A Delsarte–Yudin test of the axes through the matrices of PGL(2, 4) as a ground state of 1/r³ on ℝP¹⁵

N = 60 undirected axes in ℝ¹⁶ act as classical particles. Two at an angle θ have the distance r = sin θ. The energy E sums 1/r³ over all 1770 pairs, and E₀ is its minimum. The candidate is the axes through the Möbius maps of the projective line over GF(4), as orthogonal 4×4 matrices on the vectors of zero sum, scaled to unit Frobenius norm.

Bounds are rounded outwards (lower ones down, upper ones up). Unlike other decimals, differences from a bound (also as percentages) use its printed value.

If g⁻¹g′ fixes j points, the inner product of g and g′ is (j − 1)/4. Besides the identity, the group has 24 elements with j = 0, 15 elements with j = 1, 20 elements with j = 2. For axes these inner products are squared.

With t = cos²θ, a pair has f(t) = 1/(1 − t)^(3/2). The zonal polynomials of ℝP¹⁵ are P₁ = (16t − 1)/15, P₂ = (120t² − 36t + 1)/85, P₃ = (704t³ − 440t² + 60t − 1)/323, … Decimals are calculated from unrounded values, and then rounded.
t | partners n | f | P₁ | P₂ | P₃
0 | 15 | 1 | −1/15 | 1/85 | −1/323
1/16 | 44 | 1.101649 | 0 | −5/544 | 77/20672
So E/N = ½ Σ n f = 31.7363. The candidate's structure factors S_k = 1 + Σ n P_k are S₁ = 0, S₂ = 105/136, S₃ = 5775/5168, so it's a 1-design. Any configuration's S_k are sums of squares, and for h = Σ c_k P_k,
2E/N = 60c₀ − h(1) + Σ n (f − h) + Σ_(k≥1) c_k S_k.
A bound needs h ≤ f and c₁, c₂, … ≥ 0.

Interpolating f at its own 0, 1/16, 1/16 gives Newton coefficients 1, 1.626378, 2.180163, and h = 1.115842 + 2.010156 P₁ + 1.544282 P₂. It proves E₀/N ≥ 31.1401, and misses the candidate by (c₂S₂)/2 ≈ 0.596.

With S₁ = 0 the 59 partners have the mean t = 11/236, so Jensen's inequality suggests a tangent nearby. At t = 1/20, f = 1.079977 and f′ = 1.705227, so the tangent is h = 1.101293 + 1.59865 P₁. The slack f − h = (t − 1/20)² f⁽²⁾(ξ)/2 is nonnegative, like every derivative of f. Hence E₀/N ≥ (60c₀ − h(1))/2 ≈ (60 × 1.101293 − 2.699943)/2, and
31.6888 ≤ E₀/N ≤ 31.7363.

These bounds differ by 0.0475, which is 3.4% of the 1.38 saved over random positions. Of the slack, 83.5% comes from t = 0 and 16.5% from t = 1/16. The candidate is not a ground state: numerical descent reaches a verified E/N ≤ 31.7143, which is below the candidate's E/N by 0.0220, or 46% of the gap. So 31.6888 ≤ E₀/N ≤ 31.7143.